Boundary terms in a cluster bound for the t–J–V model on the square tube at n = 5/8

Spin-½ electrons move on an infinite one-dimensional lattice with sites A, B, C and D in each cell, and the operators c are projected so that no site is doubly occupied. Each cell's bonds, with the far end's cell offset in brackets, are of two types:
  α (legs): A–A(1), B–B(1), C–C(1), D–D(1)
  β (rungs): A–B, A–D, B–C, C–D
Each site has four bonds.

  H = Σ_bonds [−t T_ij + V n_i n_j + J(S_i·S_j − (1/4) n_i n_j)],

with T_ij = Σ_σ (c†_iσ c_jσ + h.c.), n_i = n_i↑ + n_i↓ and S_i the spin at i. Here t = 1, V = 2 and J = 0.3. There are n = 5/8 electrons per site, or 5/2 per cell, and e is the ground-state energy per site.

Take the cluster A0 B0 C0 D0 A1, with sites numbered 1 to 5 in that order. Sites are named by position, so B1 is site B of cell 1. Which equalities between the means of equivalent operators raise its lower bound on e most, once the weights of H's own terms are optimized?

Bounds are rounded outwards (lower ones down, upper ones up). Gaps and percentages come from the printed numbers.

Averaging a ground state over the lattice's symmetries keeps its energy and gives equivalent terms equal means. All sites are equivalent. So if a cluster operator h has the same total coefficient, for each type of term, as one cell of H − μ Σ n_i, then 4e − 2.5μ = ⟨h⟩, which is at least the lowest level λ of h over all sectors of particle number and Sᶻ. Each bound has its own best μ, and a cluster's means refer to a mixture of the lowest states of h with the right density. The cluster has the bonds α 15, β 12 14 23 34. Equal weights give
  h = −4 T_15 − (T_12 + T_14 + T_23 + T_34) + 1.2 S_1·S_5 + 7.7 n_1 n_5 + 0.3(S_1·S_2 + S_1·S_4 + S_2·S_3 + S_3·S_4) + 1.925(n_1 n_2 + n_1 n_4 + n_2 n_3 + n_3 n_4) − μ[0.8(n_1 + n_2 + n_3 + n_4 + n_5)],
and e ≥ −0.7673 at μ ≈ 5.54. The largest sector has 30 states. Some of the means that should agree are (uncertified)
  T_12 0.134, T_23 0.579;
  S_1·S_2 −0.022, S_2·S_3 −0.169;
  n_1 0.313, n_2 0.850, n_3 0.415, n_5 0.697.
The optimized weights, at μ = 7.06, round to
  h = −4 T_15 − 3.19(T_12 + T_14)/2 − 0.81(T_23 + T_34)/2 + 1.2 S_1·S_5 + 1.19(S_1·S_2 + S_1·S_4)/2 + 0.01(S_2·S_3 + S_3·S_4)/2 + 7.7 n_1 n_5 + 8.5(n_1 n_2 + n_1 n_4)/2 − 0.8(n_2 n_3 + n_3 n_4)/2 − 15.51 n_1 − 5.57(n_2 + n_4)/2 + 0.39 n_3 − 7.55 n_5.
With 0, 1, 2, … electrons the lowest levels are about 0.00, −17.47, −18.270, −18.272, −18.278, −13.91. The proved minimum gives e ≥ [−18.2780 + 7.06 × 2.5]/4 = −0.1570. A separate certificate, not shown, has less rounded coefficients, and its own minimum over all particle numbers gives −0.1558.

Upper bounds come from trial states. Uncorrelated sites, filled at random, have energy 385/256. A Fermi sea with one fixed spin direction on each site in a tripled cell (a net spin of 0.31 per site, densities that differ by up to 0.54 on equivalent sites) gives e ≤ 0.6021. Matrix-product states of bond dimension 16, 40 and 100 give e ≤ 0.5160, 0.4722 and 0.4481. A gap is the distance from a lower bound to 0.4481, relative to the energy 385/256 − 0.4481 ≈ 1.0558 gained over the uncorrelated sites.

If operators F and G are equivalent in the lattice, a multiple of F − G may be added to h, and the best one forces ⟨F⟩ = ⟨G⟩. Below, operators are averaged over the permutations generated by (2 4). We write S_ij = ½ c†_i σ c_j + h.c. (σ being the Pauli matrices). For the five types of operator whose means disagree most, among simple ones on up to three orbitals, imposing just the most violated relation gives
  T_24 − T_13, with mean 0.297: e ≥ −0.1396;
  n_3 T_24 − n_2 T_13, with mean 0.261: e ≥ −0.1362;
  S_1·S_23 − S_2·S_34, with mean 0.199: e ≥ −0.1392;
  S_1·S_3 − S_2·S_4, with mean 0.159: e ≥ −0.1452;
  S_2·S_13 − S_1·S_24, with mean 0.123: e ≥ −0.1248.
Each step below makes such trials and keeps the best, reoptimizing all coefficients. An arrow is a translation, and ~ another symmetry.
step | F | G | their sites | ⟨F⟩, ⟨G⟩ before | both after | lower bound | its rise as a share of the starting gap
1 | S_2·S_13 | S_1·S_24 | B0 A0 C0 ~ A0 B0 D0 | −0.066, −0.189 | −0.050 | −0.1248 | 5.1%
2 | n_2 T_34 | n_2 T_14 | B0 C0 D0 ~ B0 A0 D0 | 0.321, 0.241 | 0.269 | −0.1174 | 1.2%
3 | n_3 S_2·S_4 | n_1 S_2·S_4 | C0 B0 D0 ~ A0 B0 D0 | 0.044, 0.005 | 0.014 | −0.1122 | 0.9%
4 | S_2·S_14 | S_1·S_23 | B0 A0 D0 ~ A0 B0 C0 | −0.021, −0.106 | −0.046 | −0.1100 | 0.4%
5 | S_2·S_14 | S_2·S_34 | B0 A0 D0 ~ B0 C0 D0 | −0.046, −0.073 | −0.060 | −0.1040 | 1.0%
6 | n_1 T_23 | n_3 T_12 | A0 B0 C0 ~ C0 A0 B0 | 0.277, 0.261 | 0.273 | −0.1020 | 0.3%
7 | S_1·S_23 | S_3·S_12 | A0 B0 C0 ~ C0 A0 B0 | −0.053, −0.073 | −0.066 | −0.1005 | 0.2%
8 | S_1·S_3 | S_2·S_4 | A0 C0 ~ B0 D0 | −0.030, −0.055 | −0.047 | −0.0984 | 0.3%
9 | n_2 n_3 n_4 | n_1 n_2 n_3 | B0 C0 D0 ~ A0 B0 C0 | 0.180, 0.157 | 0.164 | −0.0970 | 0.2%
10 | n_3 T_24 | n_2 T_13 | C0 B0 D0 ~ B0 A0 C0 | 0.088, 0.062 | 0.063 | −0.0964 | 0.1%
11 | n_2 S_1·S_4 | n_3 S_1·S_2 | B0 A0 D0 ~ C0 A0 B0 | −0.059, −0.064 | −0.061 | −0.0960 | 0.1%
12 | T_24 | T_13 | B0 D0 ~ A0 C0 | 0.136, 0.127 | 0.130 | −0.0959 | 0.02%

At step 3 the largest mismatch, 0.078 between T_13 and T_24, would have gained 0.0007, against 0.0052 for the one kept.

Optimizing the weights of H's terms imposes 6 relations and gives −0.1558. Whole families add to that:
family | more relations | lower bound | share of that gap closed
+ S_k·S_ij | 5 | −0.1070 | 8.1%
+ n_k S_i·S_j | 5 | −0.1320 | 3.9%
+ n_k T_ij | 5 | −0.1334 | 3.7%
+ T_ij | 1 | −0.1396 | 2.7%
+ S_i·S_j | 1 | −0.1452 | 1.8%
+ n_k n_i n_j | 2 | −0.1521 | 0.6%
+ n_i n_j | 1 | −0.1549 | 0.1%
+ the families on up to two orbitals together | 3 | −0.1394 | 2.7%
+ the families on up to three orbitals together | 20 | −0.0956 | 10%
The single families' largest mismatches at the optimized weights are S_1·S_23 −0.035 against S_2·S_34 −0.234; n_3 S_2·S_4 0.031 against n_1 S_2·S_4 −0.059; n_3 T_24 0.282 against n_2 T_13 0.021; T_24 0.390 against T_13 0.093; S_1·S_3 −0.001 against S_2·S_4 −0.160; n_1 n_2 n_3 0.169 against n_2 n_3 n_4 0.146; n_1 n_3 0.417 against n_2 n_4 0.401.
The last row took 0.1 s from a warm start, and the twelve chosen relations reach 99.5% of its gain over their starting point.

The gap 0.5437 of the best bound splits among the terms of H by the difference of their uncertified means:
term | coefficient per site | mean in the bound | in the best trial state | part of the gap
T_ij on α bonds | −1 | 0.7014 | 0.3416 | 0.360
S_i·S_j on α bonds | 0.3 | −0.1373 | −0.0650 | 0.022
n_i n_j on α bonds | 1.925 | 0.2571 | 0.3263 | 0.133
T_ij on β bonds | −1 | 0.4193 | 0.4096 | 0.010
S_i·S_j on β bonds | 0.3 | −0.1103 | −0.0487 | 0.018
n_i n_j on β bonds | 1.925 | 0.3141 | 0.3144 | 0.001

Result: −0.0956 ≤ e ≤ 0.4481, a gap of 51%. The lower bound comes from adding the families on up to three orbitals together, by a separate certificate that is not shown. The best mean-field energy found, 0.6021, is too high by 0.1540 to 0.6977.